Two-photon Rabi model with a Kerr term: bounds on ⟨a†a⟩

A doublet (σz = ±1, σ₊ = σ₋† = |↑⟩⟨↓|) couples to an untruncated oscillator a. In units of a's quantum,
H = a†a + 2.5σz + 0.2a†²a² + 0.2(a² + a†²)(σ₊ + σ₋).
Enclose ⟨a†a⟩ in the lowest of the states that H connects to |0,↑⟩ (no quanta).

Bounds are rounded outwards (lower ones down, upper ones up), and pivots are rounded down. Widths come from the printed numbers.

a²σ₋ annihilates |0,↑⟩, and a†²σ₋ and a†²σ₊ alternately generate |0,↑⟩, |2,↓⟩, |4,↑⟩, |6,↓⟩, |8,↑⟩, …. In this chain d(n) = ⟨n|H|n⟩ and β(n) = ⟨n−1|H|n⟩², counting sites from 0.
|4j,↑⟩: d(2j) = 4j + 2.5 + 0.2(4j)(4j−1) = 3.2j² + 3.2j + 2.5, β(2j) = 0.04(4j)(4j−1).
|4j+2,↓⟩: d(2j+1) = (4j+2) − 2.5 + 0.2(4j+2)(4j+1) = 3.2j² + 6.4j − 0.1, β(2j+1) = 0.04(4j+2)(4j+1).
Thus d = 2.5, −0.1, 8.9, 9.5, 21.7, 25.5, 40.9, 47.9, … and β = 0, 0.08, 0.48, 1.2, 2.24, 3.6, 5.28, 7.28, ….

The lowest state is a trial state for H + εa†a, whose lowest level therefore obeys E(ε) ≤ E(0) + ε⟨a†a⟩. So E(0) is needed from above, and E(±ε) from below. The state ψ = (11, −100, 8, −1) has Σψ² = 10186 and Σdψ² = 302.5 − 1000 + 569.6 + 9.5 = −118.4, and the links subtract 2(1100√0.08 + 800√0.48 + 8√1.2) ≥ 1748.2, so ⟨H⟩ ≤ (−118.4 − 1748.2)/10186 ≤ −0.1832. Its own value of a†a, (20000 + 256 + 6)/10186 ≈ 1.99, is no bound.

For ε = 0.05, d(2j) = 3.2j² + 3.4j + 2.5 and d(2j+1) = 3.2j² + 6.6j. For any weight q > 0, a link can lower the energy by at most qψ(n)² + (β/q)ψ(n−1)², by a completed square. So H ≥ diag R, with R(n) = d(n) − q(n) − β(n+1)/q(n+1) and q(0) = 0. The weights q(2j) = 1.25(4j) and q(2j+1) = 1.25(4j+2) give
R(2j) = 3.2j² + 3.4j + 2.5 − 1.25(4j) − 0.032(4j+1) = 3.2j² − 1.728j + 2.468,
R(2j+1) = 3.2j² + 6.6j − 1.25(4j+2) − 0.032(4j+3) = 3.2j² + 1.472j − 2.596.
Beyond site 3, R(n) ≥ R(4) = 11.812 ≥ x = −0.084, so there the pivots of H − x, eliminated inwards by p(n) = d(n) − x − β(n+1)/p(n+1), are at least q(n). From q(4) = 10, rounding down:
p(3): 9.884 − 2.24/10 → 9.66
p(2): 9.184 − 1.2/9.66 → 9.0597
p(1): 0.084 − 0.48/9.0597 → 0.031
p(0): 2.584 − 0.08/0.031 → 0.0033
All are positive, so E(0.05) ≥ −0.084.

For ε = −0.05, d(2j) = 3.2j² + 3j + 2.5 and d(2j+1) = 3.2j² + 6.2j − 0.2. The same q gives R(2j) = 3.2j² − 2.128j + 2.468 and R(2j+1) = 3.2j² + 1.072j − 2.796. Beyond site 3, R(n) ≥ R(4) = 11.012 ≥ x = −0.2831, and from q(4) = 10:
p(3): 9.4831 − 2.24/10 → 9.2591
p(2): 8.9831 − 1.2/9.2591 → 8.8534
p(1): 0.0831 − 0.48/8.8534 → 0.0288
p(0): 2.7831 − 0.08/0.0288 → 0.0053
So E(−0.05) ≥ −0.2831.

Hence ⟨a†a⟩ ≥ (−0.084 + 0.1832)/0.05 = 1.984 and ⟨a†a⟩ ≤ (−0.1832 + 0.2831)/0.05 = 1.998. With more digits in the energies, and ⟨a†a⟩ ≈ 1.99 as the scale:
last site kept | ε | lower | upper | width/⟨a†a⟩
1 | ±0.1 | 1.02 | 2.93 | 0.96
1 | ±0.01 | −7.6 | 11.5 | 9.6
1 | ±0.001 | −93 | 97 | 95
3 | ±0.1 | 1.9880 | 1.9923 | 0.0022
3 | ±0.01 | 1.9883 | 1.9922 | 0.0020
3 | ±0.001 | 1.972 | 2.008 | 0.018
5 | ±0.1 | 1.9882 | 1.9921 | 0.0020
5 | ±0.01 | 1.99003 | 1.99042 | 2.0e-4
5 | ±0.001 | 1.990205 | 1.990246 | 2.1e-5

The curvature −E″(0) ≈ 0.038 adds about 0.038|ε| to the width at small ε, while errors in the energies are divided by |ε|. From the row with last site 5 and ε = ±0.001, 1.990205 ≤ ⟨a†a⟩ ≤ 1.990246.